Certified correlations of the spin-½ XXZ chain with a field along z and a field along x

Each site n ∈ ℤ has a spin Sₙ of length ½ (ħ = 1), and

H = Σₙ [SˣₙSˣₙ₊₁ + SʸₙSʸₙ₊₁ + 0.5 SᶻₙSᶻₙ₊₁ − 0.75 Sᶻₙ − 0.5 Sˣₙ].

Bound the mean of O = Sˣₙ, averaged over n, in every ground state, and then other correlations.

Bounds are rounded outwards (lower ones down, upper ones up). Widths come from the printed bounds.

The spectrum of O runs from −0.5 to 0.5. A matrix-product state of bond dimension χ = 48 has energy at most U = −0.4458 per site. A ground state of H is a trial state for H + tΣₙO, so if that operator's energy is at least L(t), then t⟨O⟩ ≥ L(t) − U.

For t = 2, that operator is the sum of the translates of

K = Sˣ₁Sˣ₂ + Sʸ₁Sʸ₂ + 0.5 Sᶻ₁Sᶻ₂ − 0.375 Sᶻ₁ − 0.375 Sᶻ₂ + 0.75 Sˣ₁ + 0.75 Sˣ₂.

The lowest of the 4 levels of K is −0.625. So ⟨O⟩ ≥ (−0.625 + 0.4458)/2 ≥ −0.090.

For t = −1, take

K = Sˣ₁Sˣ₂ + Sʸ₁Sʸ₂ + 0.5 Sᶻ₁Sᶻ₂ − 0.375 Sᶻ₁ − 0.375 Sᶻ₂ − 0.75 Sˣ₁ − 0.75 Sˣ₂.

The lowest of the 4 levels of K is −0.625. So ⟨O⟩ ≤ (−0.625 + 0.4458)/(−1) ≤ 0.180.

Averaged over translations, any state's density matrix on S₁…S₆ has equal marginals on its first and last five spins. Minimizing the energy over all such matrices, at round values of t picked with hindsight from the optimization below, gives:

t | L(t) | ⟨O⟩
−1 | −0.626 | ≤ 0.181
−0.5 | −0.512 | ≤ 0.133
−0.2 | −0.4775 | ≤ 0.159
0.2 | −0.4504 | ≥ −0.023
0.5 | −0.445 | ≥ 0.001
1 | −0.462 | ≥ −0.017

With t optimized for each side, and shown rounded, the interval closes as follows. Each row rests on separate certificates, which are not printed. Widths are fractions of the operator's spectral range.

cluster | L(0) | best t (lower, upper) | ⟨O⟩ | width | time
S₁S₂ | −0.62501 | 2.0, −1.0 | −0.090 to 0.180 | 27% | 0.02 s
S₁S₂S₃ | −0.517 | 1.05, −1.0 | −0.071 to 0.180 | 25% | 0.03 s
S₁…S₄ | −0.469 | 0.60, −0.49 | −0.013 to 0.169 | 18% | 0.03 s
S₁…S₅ | −0.463 | 0.589, −0.398 | −0.008 to 0.136 | 14% | 0.05 s
S₁…S₆ | −0.462 | 0.47, −0.4347 | 0.003 to 0.130 | 13% | 0.2 s

Without any U, S₁…S₆ allows −0.5 to 0.5; with U = −0.363 (χ = 1), −0.096 to 0.261; with U = −0.4386 (χ = 2), −0.011 to 0.146.

The same method bounds other means. The last two columns, from the density matrix that gives L(0) and from the trial state, are uncertified.

operator | spectral range | proved on S₁…S₆ | width | at L(0) | trial state
SˣₙSˣₙ₊₁ + SʸₙSʸₙ₊₁ | 1 | −0.308 to −0.219 | 8.9% | −0.275 | −0.261
SᶻₙSᶻₙ₊₁ | 0.5 | −0.123 to −0.020 | 21% | −0.076 | −0.068
Sᶻₙ | 1 | 0.083 to 0.220 | 14% | 0.152 | 0.154
Sˣₙ | 1 | 0.003 to 0.130 | 13% | 0.068 | 0.071
SˣₙSˣₙ₊₁ | 0.5 | −0.175 to −0.075 | 20% | −0.128 | −0.119
SʸₙSʸₙ₊₁ | 0.5 | −0.189 to −0.099 | 18% | −0.147 | −0.142
SˣₙSˣₙ₊₂ | 0.5 | 0.012 to 0.149 | 27% | 0.081 | 0.069
SᶻₙSᶻₙ₊₂ | 0.5 | −0.021 to 0.060 | 16% | 0.014 | 0.021
SʸₙSʸₙ₊₂ | 0.5 | 0.030 to 0.169 | 28% | 0.104 | 0.095

The sign of ⟨SᶻₙSᶻₙ₊₂⟩ stays open.